Ranking seven arrangements of HeH₄⁴⁺ at R = 2 bohr

Two electrons (three for doublets and quartets) move in the continuum around fixed charges Z = 2, 1, 1, 1 and 1. In atomic units Ĥ is the sum of h = −∇²/2 − ΣZ/r for each electron and the Coulomb energies among the electrons and among the centres. With R = 2, the shapes are:
(a) H(1), H(2), He, H(3) and H(4) lie on a line in that order, with spacing R (D∞h)
(b) H(1), He, H(2), H(3) and H(4) lie on a line in that order, with spacing R (C∞v)
(c) He, H(1), H(2), H(3) and H(4) lie on a line in that order, with spacing R (C∞v)
(d) H(1) and H(2) are the poles of a trigonal bipyramid with every edge R, and He, H(3) and H(4) go round its equator (C2v, with H(1) at (0, 1.63, −0.19))
(e) He and H(1) are the poles of a trigonal bipyramid with every edge R, and H(2), H(3) and H(4) go round its equator (C3v)
(f) He, H(2), H(3) and H(4) go round a square, at a distance R from H(1) at its centre (C2v, in the yz plane)
(g) H(1), H(2), H(3) and H(4) go round a square, at a distance R from He at its centre (D4h, in the xy plane, with H(1) at (2.00, 0, 0))
How are their lowest singlets, triplets, doublets and quartets ordered?

Bounds are rounded outwards (lower ones down, upper ones up). Widths come from the printed bounds.

Each shape's own Coulomb energy, and certified bounds on its lowest one-electron levels, are:

shape | centres' energy | lower bounds on the levels of h
(a) | 2·1/2 + 2·2/2 + 1/4 + 2·2/4 + 2·1/6 + 1/8 ≈ 4.708 | 1σg −3.509, 1σu −2.346, 2σg −2.184
(b) | 2·1/2 + 2·2/2 + 2·1/4 + 2/4 + 1/6 + 2/6 + 1/8 = 4.625 | 1σ −3.428, 2σ −2.384, 3σ −2.019
(c) | 3·1/2 + 2/2 + 2·1/4 + 2/4 + 1/6 + 2/6 + 2/8 = 4.25 | 1σ −3.0724, 2σ −2.3437, 3σ −2.0834
(d) | 5·1/2 + 4·2/2 + 1/3.266 ≈ 6.806 | 1a₁ −4.087, 2a₁ −3.056, 1b₂ −2.719
(e) | 6·1/2 + 3·2/2 + 2/3.266 ≈ 6.612 | 1a₁ −3.910, 2a₁ −3.131, 1e −2.548
(f) | 3·1/2 + 2/2 + 2·1/2.8284 + 2·2/2.8284 + 1/4 + 2/4 ≈ 5.371 | 1a₁ −3.514, 2a₁ −2.815, 1b₂ −2.318
(g) | 4·2/2 + 4·1/2.828 + 2·1/4 ≈ 5.914 | 1a₁g −4.008, 1eu −2.512, 2a₁g −2.317

The electrons' repulsion is positive, so filling those levels gives a lower bound, called bare. Bazley's bound restores part of the repulsion, by the Cauchy–Schwarz inequality 1/r₁₂ ≥ (Q r₁₂ Q)⁻¹ on a set Q of orbital pairs. Correlated Gaussians give the upper bound. If that lies below Bazley's bound ρ on the next level of the same symmetry (or a later one, if several are treated together), their residual, weighted by the inverse kinetic energy, gives a third lower bound (Temple and Lehmann). The lowest singlet has no node and so is totally symmetric, while for other spins the lower bounds are taken over every symmetry and Gaussians are tried in the likeliest. The leading configurations' weights are uncertified. Energies below include the centres' own, unrounded. Each enclosure's width is divided by the difference between the table's highest and lowest upper bounds, and braces group overlapping enclosures.

singlet | lowest found | bare | Bazley | best enclosure | width
(a) | ¹Σg⁺ (1σg)² 90% | −2.310 | −1.309 | [−1.23743755, −1.23742851] | 0.00098%
(b) | ¹Σ⁺ (1σ)² 88% | −2.231 | −1.234 | [−1.164159, −1.164016] | 0.015%
(c) | ¹Σ⁺ 1σ 2σ 49% | −1.895 | −0.977 | [−0.93799, −0.93671] | 0.14%
(d) | ¹A₁ (1a₁)² 88% | −1.368 | −0.440 | [−0.392467, −0.392156] | 0.034%
(e) | ¹A₁ (1a₁)² 82% | −1.208 | −0.350 | [−0.310989, −0.310499] | 0.053%
(f) | ¹A₁ (1a₁)² 71% | −1.657 | −0.792 | [−0.748337, −0.748143] | 0.021%
(g) | ¹A₁g (1a₁g)² 93% | −2.102 | −1.075 | [−1.0003602, −1.0003420] | 0.0020%

So (a) < (b) < (g) < (c) < (f) < (d) < (e), with (a) the lowest of these by at least 0.07326951. Of 21 comparisons with the upper bounds, the bare bounds settle 1, Bazley's 21 and the best 21. Without the centres' energy the order is (d) < (e) < (g) < (f) < (a) < (b) < (c).

triplet | lowest found | bare | Bazley | best enclosure | width
(a) | ³Σu⁺ 1σg 1σu 96% | −1.147 | −0.698 | [−0.6894683, −0.6894163] | 0.0049%
(b) | ³Σ⁺ 1σ 2σ 89% | −1.187 | −0.807 | [−0.799110, −0.798616] | 0.046%
(c) | ³Σ⁺ 1σ 2σ 85% | −1.167 | −0.872 | [−0.867409, −0.866922] | 0.046%
(d) | ³A₁ 1a₁ 2a₁ 99% | −0.337 | 0.190 | [0.200951, 0.201420] | 0.044%
(e) | ³A₁ 1a₁ 2a₁ 98% | −0.429 | 0.051 | [0.059834, 0.060130] | 0.028%
(f) | ³A₁ 1a₁ 2a₁ 97% | −0.958 | −0.523 | [−0.511733, −0.511616] | 0.011%
(g) | ³Eu 1a₁g 1eu 98% | −0.606 | −0.087 | [−0.0700700, −0.0700432] | 0.0025%

So (c) < (b) < (a) < (f) < (g) < (e) < (d), with (c) the lowest of these by at least 0.067812. Of 21 comparisons with the upper bounds, the bare bounds settle 11, Bazley's 21 and the best 21. Without the centres' energy the order is (d) < (e) < (g) < (f) < (b) < (a) < (c).

doublet | lowest found | bare | Bazley | best enclosure | width
(a) | ²Σu⁺ | −4.656 | −2.807 | [−2.7442, −2.7296] | 2.6%
(b) | ²Σ⁺ | −4.615 | −2.911 | [−2.8689, −2.8300] | 6.9%
(c) | ²Σ⁺ | −4.239 | −2.744 | [−2.7358, −2.6735] | 11%
(d) | ²A₁ | −4.424 | −2.353 | [−2.3103, −2.2692] | 7.3%
(e) | ²A₁ | −4.339 | −2.412 | [−2.3832, −2.3346] | 8.7%
(g) | ²Eu | −4.614 | −2.574 | [−2.5028, −2.4829] | 3.5%

No doublet was sought for (f). For the others (b) < {(a), (c)} < (g) < (e) < (d), with (b) the lowest of these by at least 0.0858. Of 15 comparisons with the upper bounds, the bare bounds settle 0, Bazley's 13 and the best 14. Without the centres' energy the order is (d) < (e) < (g) < (b) < (a) < (c).

quartet | lowest found | bare | Bazley | best enclosure | width
(a) | ⁴Σu⁺ | −3.331 | −2.254 | [−2.24111, −2.23726] | 0.47%
(b) | ⁴Σ⁺ | −3.206 | −2.164 | [−2.164, −2.141] | 2.8%
(c) | ⁴Σ⁺ | −3.250 | −2.365 | [−2.365, −2.3524] | 1.5%
(d) | ⁴B₂ | −3.056 | −1.576 | [−1.576, −1.5483] | 3.4%
(e) | ⁴E | −2.977 | −1.556 | [−1.556, −1.5272] | 3.5%
(g) | ⁴A₂g | −3.118 | −1.695 | [−1.66778, −1.66432] | 0.42%

No quartet was sought for (f). For the others (c) < (a) < (b) < (g) < {(d), (e)}, with (c) the lowest of these by at least 0.11129. Of 15 comparisons with the upper bounds, the bare bounds settle 0, Bazley's 14 and the best 14. Without the centres' energy the order is (d) < (e) < (g) < (a) < (b) < (c).